The order of the levels of a Woods–Saxon model of the neutrons in ¹²⁰Sn

In the continuum in three dimensions, H = −21∇² + V(r), in MeV and fm, with V(r) = −46/(1 + e^(1.5(r − 6.3))). The spin–orbit term −0.7(ℓ·s)V′/r is added. The parameters are round model values. A level's label starts with its number of radial nodes plus one. In what order do the bound levels come, as 70 spin-½ particles fill them, and how short a proof does each step have?

Bounds are rounded outwards (lower ones down, upper ones up), and each staircase's heights away from the curve that it bounds, sometimes with an extra margin. Gaps between levels come from the printed numbers.

At a fixed energy ε, the reduced radial function obeys w″ = Qw, with Q = ℓ(ℓ + 1)/r² + (U − ε)/21 and U the whole potential. By Sturm's theorem its zeros count the sector's levels below ε, and raising Q can only remove zeros. So a staircase above Q can prove that one level is below ε, and a staircase below Q that the next is above. The table lists consecutive levels from a validated integration, leaving out the deepest, with the running number of states. It then gives the gap to the next level, between the middles of their intervals and relative to the lower one's binding energy, a separating ε, and the fewest steps found for the two staircases, with at most 60 each and round radii.

level | E between | states | gap | ε | steps
2p3/2 | −18.12 and −18.11 | 38 | 6.8% | – | none found
2p1/2 | −16.89 and −16.88 | 40 | 13% | −15.8 | 43 + 20
1g9/2 | −14.71 and −14.70 | 50 | 30% | −13 | 17 + 15
2d5/2 | −10.275 and −10.274 | 56 | 3.2% | – | none found
1g7/2 | −9.945 and −9.944 | 64 | 16% | −9.2 | 38 + 26
3s1/2 | −8.402 and −8.401 | 66 | 4.4% | – | none found
2d3/2 | −8.029 and −8.028 | 70 | 12% | – | none found
1h11/2 | −7.056 and −7.055 | 82 | 61% | −5 | 14 + 19
2f7/2 | −2.721 and −2.720 | 90 | 47% | – | none found
3p3/2 | −1.432 and −1.431 | 94 | – | – | –
In this model the 70 particles close the 2d3/2 shell, at least 0.972 below 1h11/2.

Two of these pairs of staircases are written out below. On a step of height ±k², let a be k times its length. Then y = w′/w becomes k(y + k tanh a)/(k + y tanh a) for +k², and k(y − k tan a)/(k + y tan a) for −k². w starts at zero, and the last step adds a zero if it's entered with y < −k. A wall is an infinitely high step, which starts w at zero or ends the count. Each row gives the radius where a step ends, its height (proved in interval arithmetic), a, the new y and the zeros so far. The proof itself uses unrounded a and y.

For 1g9/2 < −13, ℓ = 4 and ℓ·s = 2, and a staircase above Q must give at least one zero:
r | height | a | y | zeros
1.85 | wall | – | ∞ | 0
2.5 | 4.272 | 1.343 | 2.369 | 0
2.95 | 1.63 | 0.5745 | 1.545 | 0
3.3 | 0.731 | 0.2992 | 1.176 | 0
3.6 | 0.275 | 0.1573 | 0.9317 | 0
3.9 | −0.012 | 0.03286 | 0.7253 | 0
4.2 | −0.228 | 0.1432 | 0.5384 | 0
4.5 | −0.39 | 0.1873 | 0.3610 | 0
4.8 | −0.506 | 0.2134 | 0.1864 | 0
5.4 | −0.573 | 0.4542 | −0.1635 | 0
5.7 | −0.488 | 0.2096 | −0.3285 | 0
6 | −0.345 | 0.1762 | −0.4809 | 0
6.2 | −0.222 | 0.09423 | −0.5816 | 0
6.5 | −0.012 | 0.03286 | −0.7089 | 0
6.8 | 0.202 | 0.1348 | −0.8225 | 0
7.3 | 0.501 | 0.3539 | −0.9618 | 0
∞ | 0.822 | – | k ≈ 0.9066 | 1

For 2d5/2 > −13, ℓ = 2 and ℓ·s = 1, and a staircase below Q must give at most one zero:
r | height | a | y | zeros
1.2 | 2.59 | 1.931 | 1.678 | 0
1.65 | 0.63 | 0.3572 | 1.131 | 0
2 | −0.07 | 0.09260 | 0.7920 | 0
2.3 | −0.44 | 0.1990 | 0.5305 | 0
2.6 | −0.68 | 0.2474 | 0.2772 | 0
2.9 | −0.85 | 0.2766 | 0.01424 | 0
3.3 | −1.01 | 0.4020 | −0.4106 | 0
5.4 | −1.17 | 2.271 | 0.6013 | 1
5.7 | −0.99 | 0.2985 | 0.2488 | 1
6 | −0.84 | 0.2750 | −0.009012 | 1
6.3 | −0.65 | 0.2419 | −0.2085 | 1
6.6 | −0.42 | 0.1944 | −0.3588 | 1
7 | −0.18 | 0.1697 | −0.5047 | 1
7.6 | 0.11 | 0.1990 | −0.6269 | 1
∞ | 0.41 | – | k ≈ 0.6403 | 1

For 1h11/2 < −5, ℓ = 5 and ℓ·s = 5/2, and a staircase above Q must give at least one zero:
r | height | a | y | zeros
2.4 | wall | – | ∞ | 0
3.2 | 3.256 | 1.444 | 2.017 | 0
3.7 | 0.982 | 0.4955 | 1.278 | 0
4.1 | 0.253 | 0.2012 | 0.9160 | 0
4.4 | −0.137 | 0.1110 | 0.6856 | 0
4.7 | −0.35 | 0.1775 | 0.4798 | 0
5 | −0.505 | 0.2132 | 0.2844 | 0
5.7 | −0.603 | 0.5436 | −0.1514 | 0
6 | −0.493 | 0.2106 | −0.3161 | 0
6.3 | −0.329 | 0.1721 | −0.4598 | 0
6.6 | −0.133 | 0.1094 | −0.5802 | 0
6.9 | 0.064 | 0.07589 | −0.6791 | 0
7.4 | 0.329 | 0.2868 | −0.7751 | 0
∞ | 0.561 | – | k ≈ 0.7490 | 1

For 2f7/2 > −5, ℓ = 3 and ℓ·s = 3/2, and a staircase below Q must give at most one zero:
r | height | a | y | zeros
1.65 | 2.45 | 2.583 | 1.583 | 0
2.05 | 0.9 | 0.3795 | 1.201 | 0
2.35 | 0.22 | 0.1407 | 0.9327 | 0
2.6 | −0.18 | 0.1061 | 0.7192 | 0
2.85 | −0.47 | 0.1714 | 0.5082 | 0
3.1 | −0.7 | 0.2092 | 0.2929 | 0
3.3 | −0.84 | 0.1833 | 0.1161 | 0
3.6 | −1.01 | 0.3015 | −0.1896 | 0
3.9 | −1.13 | 0.3189 | −0.5744 | 0
5.7 | −1.29 | 2.044 | 0.8263 | 1
6 | −1.08 | 0.3118 | 0.3911 | 1
6.2 | −0.91 | 0.1908 | 0.1917 | 1
6.4 | −0.77 | 0.1755 | 0.03475 | 1
6.7 | −0.62 | 0.2362 | −0.1532 | 1
6.9 | −0.39 | 0.1249 | −0.2389 | 1
7.2 | −0.25 | 0.1500 | −0.3390 | 1
7.5 | −0.06 | 0.07348 | −0.3975 | 1
8 | 0.08 | 0.1414 | −0.4458 | 1
∞ | 0.23 | – | k ≈ 0.4796 | 1